Counting the bound states of the well r/(e^r − 1)

In the continuum in three dimensions, H = −∇² + V(r) (ħ = 1, mass ½), with V(r) = −80r/(e^r − 1). For E = 0, −9 and −20, limit the number N(ℓ) of levels below E with angular momentum ℓ, and the total Σ(2ℓ + 1)N(ℓ).

Limits and their constants are rounded outwards to the digits shown (lower ones down, upper ones up), before being turned into whole counts. The tables' limits and the percentages come from the printed numbers.

In t = ln r, N(ℓ) counts the levels of −d²/dt² − q below −λ², where λ = ℓ + ½ and q = r²(E − V). At E = 0, q = 80r³/(e^r − 1), which peaks at r ≈ 2.8. As q ≤ 113.72 ≤ 11.5², only ℓ ≤ 10 can count (Hardy). Each nodal interval needs its own share of ∫q₊^p dt, where q₊ = max(q, 0) (Bargmann for p = 1, otherwise Glaser–Martin–Grosse–Thirring):
∫q₊ dt ≈ 192.33, times 1/2, gives N ≤ 96.17/λ
∫q₊² dt ≈ 15041, times 3/16, gives N ≤ 2821/λ³
∫q₊⁴ dt ≈ 1.3554×10⁸, times 945/8192, gives N ≤ 15640000/λ⁷
∫√q₊ dt ≈ 26.837, times 2/π, gives N ≤ 17.09, as V is monotonic (Calogero–Cohn)
Solvable wells in t, with y ∝ r^b, give both limits. Morse's c + A(2y − y²) has ⌈(√A − √(λ² − c))/|b| − ½⌉ levels. Pöschl and Teller's c + Ay/(1 + y)² has ⌈(√(A + b²/4) − 2√(λ² − c))/b − ½⌉ levels. A negative count means none. Interval arithmetic proves:
(a) Aimed at ℓ = 7, y = √(r/2.8) allows q ≥ −330.91 + 440(2y − y²), so N ≥ ⌈41.452 − 2√(λ² + 330.91)⌉.
(b) Aimed at ℓ = 0, y = r/3.3 allows q ≥ −15.47 + 110(2y − y²), so N ≥ ⌈9.988 − √(λ² + 15.47)⌉.
(c) Aimed at ℓ = 7, y = (r/2.7)^(5/2) allows q ≤ 19.69 + 388y/(1 + y)², so N ≤ ⌈7.395 − 4√(λ² − 19.69)/5⌉ for λ² > 19.69.
(d) Aimed at ℓ = 0, y = (r/2.5)² allows q ≤ 0.01 + 480y/(1 + y)², so N ≤ ⌈10.466 − √(λ² − 0.01)⌉.
The table has the three integral limits that depend on λ, which are to be rounded down, and the lettered ones, which are to be rounded up. Then come the range that all the limits prove, Calogero and Cohn's included, and the true N from a validated node count.
ℓ | p=1 | p=2 | p=4 | (a) | (b) | (c) | (d) | proved | N
0 | 192.4 | 22600 | 2010000000 | 5.05 | 6.02 | none | 9.98 | 7–10 | 8
1 | 64.2 | 836 | 916000 | 4.94 | 5.77 | none | 8.97 | 6–9 | 8
2 | 38.5 | 181 | 25700 | 4.72 | 5.32 | none | 7.97 | 6–8 | 7
3 | 27.5 | 65.8 | 2440 | 4.40 | 4.72 | none | 6.97 | 5–7 | 6
4 | 21.4 | 30.96 | 419 | 3.97 | 4.01 | 6.80 | 5.97 | 5–6 | 5
5 | 17.5 | 16.96 | 103 | 3.44 | 3.22 | 4.80 | 4.97 | 4–5 | 4
6 | 14.8 | 10.3 | 31.91 | 2.81 | 2.39 | 3.60 | 3.97 | 3–4 | 4
7 | 12.9 | 6.69 | 11.8 | 2.09 | 1.51 | 2.56 | 2.97 | 3 | 3
8 | 11.4 | 4.60 | 4.88 | 1.29 | 0.62 | 1.60 | 1.97 | 2 | 2
9 | 10.2 | 3.30 | 2.24 | 0.40 | −0.30 | 0.68 | 0.97 | 1 | 1
10 | 9.16 | 2.44 | 1.12 | −0.56 | −1.23 | −0.21 | −0.03 | 0 | 0
The total, 348, is bracketed by 7 + 18 + 30 + 35 + 45 + 44 + 39 + 45 + 34 + 19 = 316 and 10 + 27 + 40 + 49 + 54 + 55 + 52 + 45 + 34 + 19 = 385. For ℓ ≤ 10, Bargmann alone allows 2067, and all the integrals 948. Numerically, as λ rises from ½, N drops at λ ≈ 1.648, 2.990, 4.264, 5.492, 6.685, 7.850, 8.993 and 10.118. These have Σλ ≈ 48.040 and Σλ³ ≈ 2820.0, which are 50% and 99.96% of their Lieb–Thirring limits, 96.17 and 2821.

At E = −9, q = 80r³/(e^r − 1) − 9r², which peaks at r ≈ 2.0 and vanishes at 3.46. As q ≤ 64.2 ≤ 8.5², only ℓ ≤ 7 can count. The integrals are about 85.286, 3787.0, 1.0938×10⁷ and 15.847, so N ≤ 42.65/λ, 710.1/λ³, 1262000/λ⁷ and 10.09.
(a) Aimed at ℓ = 5, y = (r/2)^(5/4) allows q ≥ −14.41 + 78(2y − y²), so N ≥ ⌈6.565 − 4√(λ² + 14.41)/5⌉.
(b) Aimed at ℓ = 0, y = (r/2.1)^(3/2) allows q ≥ −1.22 + 62(2y − y²), so N ≥ ⌈4.749 − 2√(λ² + 1.22)/3⌉.
(c) Aimed at ℓ = 5, y = (r/1.8)⁴ allows q ≤ 21.51 + 204y/(1 + y)², so N ≤ ⌈3.106 − √(λ² − 21.51)/2⌉ for λ² > 21.51.
(d) Aimed at ℓ = 0, y = (r/1.4)^(5/2) allows q ≤ 0.19 + 360y/(1 + y)², so N ≤ ⌈7.106 − 4√(λ² − 0.19)/5⌉.
ℓ | p=1 | p=2 | p=4 | (a) | (b) | (c) | (d) | proved | N
0 | 85.3 | 5690 | 162000000 | 3.50 | 3.94 | none | 6.92 | 4–7 | 5
1 | 28.5 | 211 | 73900 | 3.29 | 3.50 | none | 5.96 | 4–6 | 4
2 | 17.1 | 45.5 | 2070 | 2.92 | 2.92 | none | 5.14 | 3–6 | 4
3 | 12.2 | 16.6 | 197 | 2.43 | 2.30 | none | 4.33 | 3–5 | 3
4 | 9.48 | 7.80 | 33.8 | 1.85 | 1.65 | none | 3.53 | 2–4 | 2
5 | 7.76 | 4.27 | 8.29 | 1.21 | 1.009 | 1.63 | 2.72 | 2 | 2
6 | 6.57 | 2.59 | 2.58 | 0.54 | 0.35 | 0.83 | 1.92 | 1 | 1
7 | 5.69 | 1.69 | 0.95 | −0.16 | −0.31 | 0.16 | 1.12 | 0 | 0
The total, 111, is bracketed by 4 + 12 + 15 + 21 + 18 + 22 + 13 = 105 and 7 + 18 + 30 + 35 + 36 + 22 + 13 = 161.

At E = −20, q = 80r³/(e^r − 1) − 20r², which peaks at r ≈ 1.4 and vanishes at 2.34. As q ≤ 32.7 ≤ 6.5², only ℓ ≤ 5 can count. The integrals are about 40.628, 910.13, 678080 and 10.719, so N ≤ 20.32/λ, 170.7/λ³, 78230/λ⁷ and 6.83.
(a) Aimed at ℓ = 4, y = (r/1.4)^(5/4) allows q ≥ −13.16 + 45(2y − y²), so N ≥ ⌈4.866 − 4√(λ² + 13.16)/5⌉.
(b) Aimed at ℓ = 0, y = (r/1.4)^(3/2) allows q ≥ −1.3 + 30(2y − y²), so N ≥ ⌈3.151 − 2√(λ² + 1.3)/3⌉.
(c) Aimed at ℓ = 4, y = (r/1.4)³ allows q ≤ 7 + 104y/(1 + y)², so N ≤ ⌈2.936 − 2√(λ² − 7)/3⌉ for λ² > 7.
(d) Aimed at ℓ = 0, y = (r/1.1)^(5/2) allows q ≤ 0.18 + 160y/(1 + y)², so N ≤ ⌈4.585 − 4√(λ² − 0.18)/5⌉.
ℓ | p=1 | p=2 | p=4 | (a) | (b) | (c) | (d) | proved | N
0 | 40.7 | 1370 | 10100000 | 1.93 | 2.32 | none | 4.38 | 3–5 | 3
1 | 13.6 | 50.6 | 4580 | 1.72 | 1.89 | none | 3.44 | 2–4 | 3
2 | 8.13 | 10.93 | 129 | 1.34 | 1.31 | none | 2.62 | 2–3 | 2
3 | 5.81 | 3.99 | 12.2 | 0.83 | 0.69 | 1.41 | 1.81 | 1–2 | 1
4 | 4.52 | 1.88 | 2.10 | 0.24 | 0.05 | 0.51 | 1.01 | 1 | 1
5 | 3.70 | 1.03 | 0.52 | −0.41 | −0.60 | −0.27 | 0.20 | 0 | 0
The total, 38, is bracketed by 3 + 6 + 10 + 7 + 9 = 35 and 5 + 12 + 15 + 14 + 9 = 55.